A one-dimensional cluster A₂B₂ with contact forces

The real line holds two bosons A of mass 1 and two bosons B of mass 9. H = Σpᵢ²/2mᵢ + Σgᵢⱼδ(xᵢ − xⱼ) over six pairs (ħ = 1), where g(AA) = −3, g(AB) = −4 and g(BB) = −2. Is A₂B₂ stable, and where is the bottom E of its spectrum?

Decimal bounds, including those on the margin of stability, are rounded outwards (lower ones down, upper ones up). Percentages come from the printed bounds.

A pair of reduced mass μ has the cusp exp(−κ|x|), with κ = −μg: κ(AA) = 3 × 1/2 = 3/2, κ(AB) = 4 × 9/10 = 18/5 and κ(BB) = 2 × 9/2 = 9. So A₂ is bound at −½ × 3/2 × 3 = −9/4, AB is bound at −½ × 18/5 × 4 = −36/5 and B₂ is bound at −½ × 9 × 2 = −9.

Hall–Post: the internal kinetic energy is the sum of the pairs' relative ones with weights (mᵢ + mⱼ)/20, and each weight divides that pair's energy. That gives E ≥ −(9/4)/(1/10) − 4 × (36/5)/(1/2) − 9/(9/10) = −901/10 = −90.1000.

Barta: E is at least the least Hψ/ψ of any positive ψ. The product ψ of the six cusps cancels every δ, and decays in each gap at the rate a = Σκ of the pairs spanning it. With vᵢ = −∂ᵢ ln ψ/mᵢ, the four orderings up to reflection have
ordering | a | v | Hψ/ψ = −Σ½mv² | probability
AABB | 87/10, 72/5, 81/5 | −87/10, −57/10, −1/5, 9/5 | −7569/200 − 3249/200 − 9/50 − 729/50 = −1377/20 | 0.3585
ABAB | 87/10, 177/10, 81/5 | −87/10, −1, 3/2, 9/5 | −7569/200 − 9/2 − 9/8 − 729/50 = −1161/20 | 0.2917
ABBA | 87/10, 177/10, 87/10 | −87/10, −1, 1, 87/10 | −7569/200 − 9/2 − 9/2 − 7569/200 = −8469/100 | 0.2715
BAAB | 81/5, 177/10, 81/5 | −9/5, −3/2, 3/2, 9/5 | −729/50 − 9/8 − 9/8 − 729/50 = −3141/100 | 0.0783
The least value, in ABBA, proves E ≥ −8469/100 = −84.6900. The probabilities go as 1/Πa, halved for ABBA and BAAB with no separate mirror image, and averaging with their unrounded values gives E ≤ −67.0692.

The v need not be a gradient. Squaring ∂ᵢ + mᵢvᵢ proves E ≥ −max Σ½mv² whenever the separation speeds of two neighbours, before and after their exchange, add up to at least −2g: 6 for AA, 8 for AB and 4 for BB. The optimum rounds to this, with v reversed and negated in mirror images.
ordering | v | Σ½mv²
AABB | −8.68, −5.68, −0.2, 1.8 | 68.5624
ABAB | −8.28, −1.5, 1.02, 2.3 | 68.7294
ABBA | −7.72, −1, 1, 7.72 | 68.5984
BAAB | −2.72, −1.5, 1.5, 2.72 | 68.8356
In AABB, for instance, AA has 2 × 3 = 6, AB has 5.48 + 2.52 = 8 with ABAB and BB has 2 × 2 = 4. Hence E ≥ −68.8356.

For an upper bound, let the rate in a gap depend freely on the two groups that it separates: a = 8.2 for A–AB₂, 17.9 for B–A₂B, 14.1 for A₂–B₂ and 19 for AB–AB.
ordering | probability | v | Σ½mv² | contacts Σga
AABB | 0.3674 | −8.2, −5.9, −19/45, 179/90 | 69.63 | −24.6 − 56.4 − 35.8 = −116.8
ABAB | 0.2726 | −8.2, −1.2, 1.1, 179/90 | 58.51 | −32.8 − 76 − 71.6 = −180.4
ABBA | 0.2976 | −8.2, −1.2, 1.2, 8.2 | 80.20 | −32.8 − 38 − 32.8 = −103.6
BAAB | 0.0624 | −179/90, −1.1, 1.1, 179/90 | 36.81 | −71.6 − 57 − 71.6 = −200.2
The unrounded entries give E ≤ −67.7268, and sums of 3, 8 and 24 such functions, with identical particles told apart and then symmetrized, give −67.8821, −67.9715 and −68.0141 (1.4 s).

Against E ≤ −68.0141, relative gaps are 32% for Hall–Post, 25% for Barta and 0.90% for the unrounded v, whose bound is −68.6274 (10 ms). Uncertified, the optimum's multipliers (and the trial state) give probability 0.376 (0.369) to AABB, 0.333 (0.310) to ABBA and 0.249 (0.267) to ABAB, the trial state's three likeliest orderings, while ⟨δ⟩ is 4.36 (4.26) for AA, 6.30 (6.19) for AB and 11.66 (12.07) for BB.

The same bound on the fragments gives thresholds of at least −32.8148 for A + AB₂, at least −21.5542 for B + A₂B, −72/5 for AB + AB and −45/4 for A₂ + B₂. So A₂B₂ is stable, by at least 35.1993, or about 52% of |E|.